¹⁹⁴Pb in the i13/2–p3/2–f5/2–p1/2 shell model with a surface delta force

¹⁹⁴Pb is modelled as twelve neutrons outside an inert ¹⁸²Pb core, in the finite basis of the orbits 0i13/2, 2p3/2, 1f5/2 and 2p1/2 at ε = 0, 0.7, 1 and 1.6 MeV. They interact only through the surface delta force −4πA δ(Ω₁₂), with all radial integrals set to 1 and A = 0.15 MeV. Bound the ground-state energy E, the lowest of 465,176 levels.

Bounds are rounded outwards (lower ones down, upper ones up). Gaps come from the printed numbers, and each set of other percentages is rounded to sum to 100%, counting any unlisted rest.

Some diagonal elements of the interaction V, in MeV:
i13/2–i13/2, J = 0, 2, 4, 6, 8, 10, 12: −1.05, −0.26, −0.14, −0.09, −0.06, −0.04, −0.02
i13/2–p3/2, J = 5…8: −0.26, 0, −0.09, 0
i13/2–f5/2, J = 4…9: 0, −0.04, 0, −0.09, 0, −0.23
p3/2–p3/2, J = 0, 2: −0.30, −0.06
p3/2–f5/2, J = 1…4: 0, −0.05, 0, −0.17
f5/2–f5/2, J = 0, 2, 4: −0.45, −0.10, −0.04
Between J = 0 pairs in i13/2, p3/2, f5/2, p1/2, V ≈ [−1.05, −0.56, −0.69, −0.40; −0.56, −0.30, −0.37, −0.21; −0.69, −0.37, −0.45, −0.26; −0.40, −0.21, −0.26, −0.15].

Average over all determinants of (i13/2)¹². Pair counts times means of the unrounded V are 66·(−0.0808) for i13/2–i13/2. With Σε = 0, this centroid gives E ≤ −5.33.

H is the sum over 66 pairs of V + (ε₁ + ε₂)/11, whose lowest eigenvalues are at least −1.871 (J = 0⁺), −0.654 (J = 2⁺), −0.276 (J = 4⁺) and −0.242 (J = 5⁻). So E ≥ 66·(−1.871) ≥ −123.49. By Yang's bound one pair state holds at most 12·16/(2·26) = 48/13 pairs, so filling the multiplets gives E ≥ (48/13)·(−1.871) + (240/13)·(−0.654) + (432/13)·(−0.276) + (138/13)·(−0.242) ≥ −30.73.

Minimizing ⟨H⟩ over two-body density matrices that obey necessary conditions gives a lower bound. Coupled to good angular momentum, the matrix has 67 entries. D, Q and G require ⟨O†O⟩ ≥ 0 for O = aa, a†a† and a†a, and T1 and T2 require ⟨O†O + OO†⟩ ≥ 0 for a†a†a† and a†a†a, in blocks labelled by the rank and parity of O. Where a row's optimum clearly violates a block not yet imposed, one is named.
conditions | blocks, largest size | E ≥ | gap | violated eigenvalue | time
D | 15, 6 | −123.476 | 4212% | G(1⁺): −5.0 | 30 ms
DQ | 30, 6 | −123.476 | 4212% | G(1⁺): −5.0 | 40 ms
DG | 35, 9 | −8.313 | 8.9% | Q(4⁺): −0.11 | 60 ms
DQG | 50, 9 | −8.310 | 8.8% | T2(11/2⁺): −0.078 | 70 ms
+T1 | 80, 16 | −8.304 | 8.5% | T2(15/2⁺): −0.052 | 0.2 s
+T2 | 115, 50 | −8.103 | 1.2% | – | 1 s
From above, Hartree–Fock (0.2 s) gives −5.570, seniority 0 (24 states, 20 ms) gives −8.047 and diagonalization in the better parity sector (232,656 states, 13 s) gives −8.070. So −8.103 ≤ E ≤ −8.070 MeV, with the lower bound from the +T2 row, whose own certificate isn't printed. Gaps to that upper bound are shares of 2.740 MeV, the trial state's gain below the centroid.

In the trial state, the DQG certificate's squares make up its gap of 0.240 MeV (D 71%, G 28%, Q 1%). Of its 20 G blocks, these matter most. Listed, from unrounded values, are the lowest eigenvalue at the DQ optimum, the MeV lost if the block is dropped, its squares' value in the trial state, and the main transitions in its leading square.
block | eigenvalue | loss | value | transitions
(1⁺) | −5.00 | 1.2 | 0.002 | 54% i13/2→i13/2, 17% p3/2→p3/2, 12% f5/2→p3/2
(3⁺) | −5.00 | 0.35 | 0.003 | 41% i13/2→i13/2, 25% p1/2→f5/2, 11% f5/2→p1/2
(9⁺) | −5.00 | 0.13 | 0.002 | 100% i13/2→i13/2
(4⁻) | −4.56 | 0.068 | 0.01 | 85% f5/2→i13/2, 15% i13/2→f5/2
(5⁻) | −4.68 | 0.046 | 0.02 | 53% p3/2→i13/2, 28% f5/2→i13/2, 15% i13/2→p3/2
(7⁻) | −4.68 | 0.045 | 0.01 | 42% f5/2→i13/2, 40% p1/2→i13/2, 6% p3/2→i13/2
(6⁻) | −4.68 | 0.030 | 0.02 | 45% p3/2→i13/2, 30% p1/2→i13/2, 11% f5/2→i13/2
(5⁺) | −5.00 | 0.028 | 0.002 | 79% i13/2→i13/2, 21% f5/2→f5/2

The orbits' occupations (uncertified), and the number of pairs in the fullest J = 0 state, with I the total spin:
optimum | i13/2 | p3/2 | f5/2 | p1/2 | pairs | ⟨I²⟩
DQ | 7.00 | 1.76 | 2.49 | 0.75 | 66.00 | −3702.3
DQG | 9.99 | 0.92 | 0.93 | 0.17 | 2.81 | 0.8
+T1 | 10.02 | 0.92 | 0.90 | 0.16 | 2.80 | 0.8
+T2 | 9.90 | 1.01 | 0.94 | 0.15 | 2.85 | 0.4
Hartree–Fock | 12.00 | 0 | 0 | 0 | 0.86 | 13.0
seniority 0 | 9.75 | 1.08 | 1.02 | 0.16 | 2.96 | 0
diagonalization | 9.82 | 1.04 | 0.98 | 0.15 | 2.91 | 0

With ⟨H⟩ ≤ −8.06 (just above the upper bound) added, the last rung proves that the lowest state has, on average, 9.36 to 10.42 nucleons in i13/2, 0.65 to 1.40 in p3/2, 0.62 to 1.33 in f5/2 and 0.05 to 0.29 in p1/2. So i13/2 holds at least 1.58 fewer than the 12 of simple filling.